14 free fermions in a floor plan of seven rectangles

· A B C
· D E ·
F G · ·

The lettered columns are 1, 1, 1 and 1 wide, and the rows, from the top, 2, 1 and 2 high. Spinless fermions fill the lowest 14 levels λₙ of the continuum −∇² in their union, which has hard walls. Bound each level and the total energy. How evenly do they spread?

Bounds are rounded outwards (lower ones down, upper ones up). Gaps and percentages come from the printed bounds.

With area 12, the Li–Yau bound on the sum is 2π×14²/12 ≥ 102.6. Cutting the region into rectangles, and freeing each side that isn't entirely wall, lowers every level. A rectangle's levels are π² times the sum of (half-waves/length)² along x and y:

piece | size | hard on | levels/π²
ABC | 3×2 | left, right, top | (1/3)² + (1/4)² = 25/144; (2/3)² + (1/4)² = 73/144; (1/3)² + (3/4)² = 97/144; (2/3)² + (3/4)² = 145/144; 1 + (1/4)² = 17/16; 1 + (3/4)² = 25/16; (1/3)² + (5/4)² = 241/144; too high: (4/3)² + (1/4)² = 265/144
DE | 2×1 | left, right | (1/2)² + 0 = 1/4; 1 + 0 = 1; (1/2)² + 1 = 5/4; too high: 1 + 1 = 2
FG | 2×2 | left, right, bottom | (1/2)² + (1/4)² = 5/16; (1/2)² + (3/4)² = 13/16; 1 + (1/4)² = 17/16; 1 + (3/4)² = 25/16; too high: (1/2)² + (5/4)² = 29/16

Hard partitions raise every level:

piece | size | levels/π²
ABDE | 2×3 | (1/2)² + (1/3)² = 13/36; (1/2)² + (2/3)² = 25/36; 1 + (1/3)² = 10/9; (1/2)² + 1 = 5/4; 1 + (2/3)² = 13/9; 1 + 1 = 2; (1/2)² + (4/3)² = 73/36; (3/2)² + (1/3)² = 85/36; too high: (3/2)² + (2/3)² = 97/36
C | 1×2 | 1 + (1/2)² = 5/4; 1 + 1 = 2; too high: 1 + (3/2)² = 13/4
FG | 2×2 | (1/2)² + (1/2)² = 1/2; (1/2)² + 1 = 5/4; 1 + (1/2)² = 5/4; 1 + 1 = 2; too high: (1/2)² + (3/2)² = 5/2

Crouzeix–Raviart levels μₙ on triangles of diameter at most h give 1/λₙ ≤ 1/μₙ + (0.1893h)² (Liu). This proves λ₁₆ ≥ 23.2, which lets the Lehmann–Goerisch method turn 15 piecewise polynomial Ritz functions into lower bounds. Level by level, there are four lower bounds and two upper ones:

n | ≥ cut | ≥ enclosing 4×5 box | ≥ Liu | ≥ Lehmann | ≤ Ritz | ≤ partitioned
1 | 1.71 | 1.01 | 2.68 | 2.7005 | 2.7006 | 3.57
2 | 2.46 | 2.19 | 4.60 | 4.6486 | 4.6487 | 4.94
3 | 3.08 | 2.86 | 5.42 | 5.4691 | 5.4692 | 6.86
4 | 5.00 | 4.04 | 6.98 | 7.0575 | 7.0576 | 10.97
5 | 6.64 | 4.16 | 9.36 | 9.5347 | 9.5349 | 12.34
6 | 8.01 | 5.94 | 10.99 | 11.1519 | 11.1521 | 12.34
7 | 9.86 | 6.02 | 11.54 | 11.6953 | 11.6956 | 12.34
8 | 9.93 | 6.93 | 12.15 | 12.3150 | 12.3151 | 12.34
9 | 10.48 | 7.13 | 13.03 | 13.2232 | 13.2235 | 14.26
10 | 10.48 | 8.78 | 14.07 | 14.2915 | 14.2920 | 19.74
11 | 12.33 | 9.10 | 16.82 | 17.1328 | 17.1348 | 19.74
12 | 15.42 | 10.26 | 19.07 | 19.5125 | 19.5189 | 19.74
13 | 15.42 | 10.48 | 19.21 | 19.6374 | 19.6410 | 20.02
14 | 16.51 | 11.44 | 19.39 | 19.7341 | 19.7402 | 23.31

Below, bracketing sums the cut and partitioned columns, and the finer Liu row and the last row sum theirs. The other rows are separate runs. Rows with a polynomial degree use Lehmann–Goerisch and Ritz, on meshes that are plain or graded towards the re-entrant corners. Liu's totals are compared with the last upper bound.

method | size | total ≥ | total ≤ | gap/upper | time
bracketing | 3 and 3 pieces | 127 | 193 | 34% | –
Liu, h = 0.56 | 210 edges | 133.8 | – | 20% | 50 ms
Liu, h = 0.14 | 3576 edges | 165.3 | – | 1.7% | 0.4 s
degree 2 | 59 functions | no bound, as Ritz value 15 is 27.88 | 192.2 | – | 6 ms
degree 3 | 145 functions | 153 | 171 | 11% | 20 ms
degree 3, graded | 469 functions | 158 | 170 | 7.1% | 40 ms
degree 5, graded | 2271 functions | 168.104 | 168.125 | 0.012% | 0.2 s

A uniform gas would have 1.17 particles per unit area. The trial determinant has these densities, uncertified and rounded one by one:

   · 1.25 1.54 1.05
   · 1.25 1.06    ·
0.96 1.04    ·    ·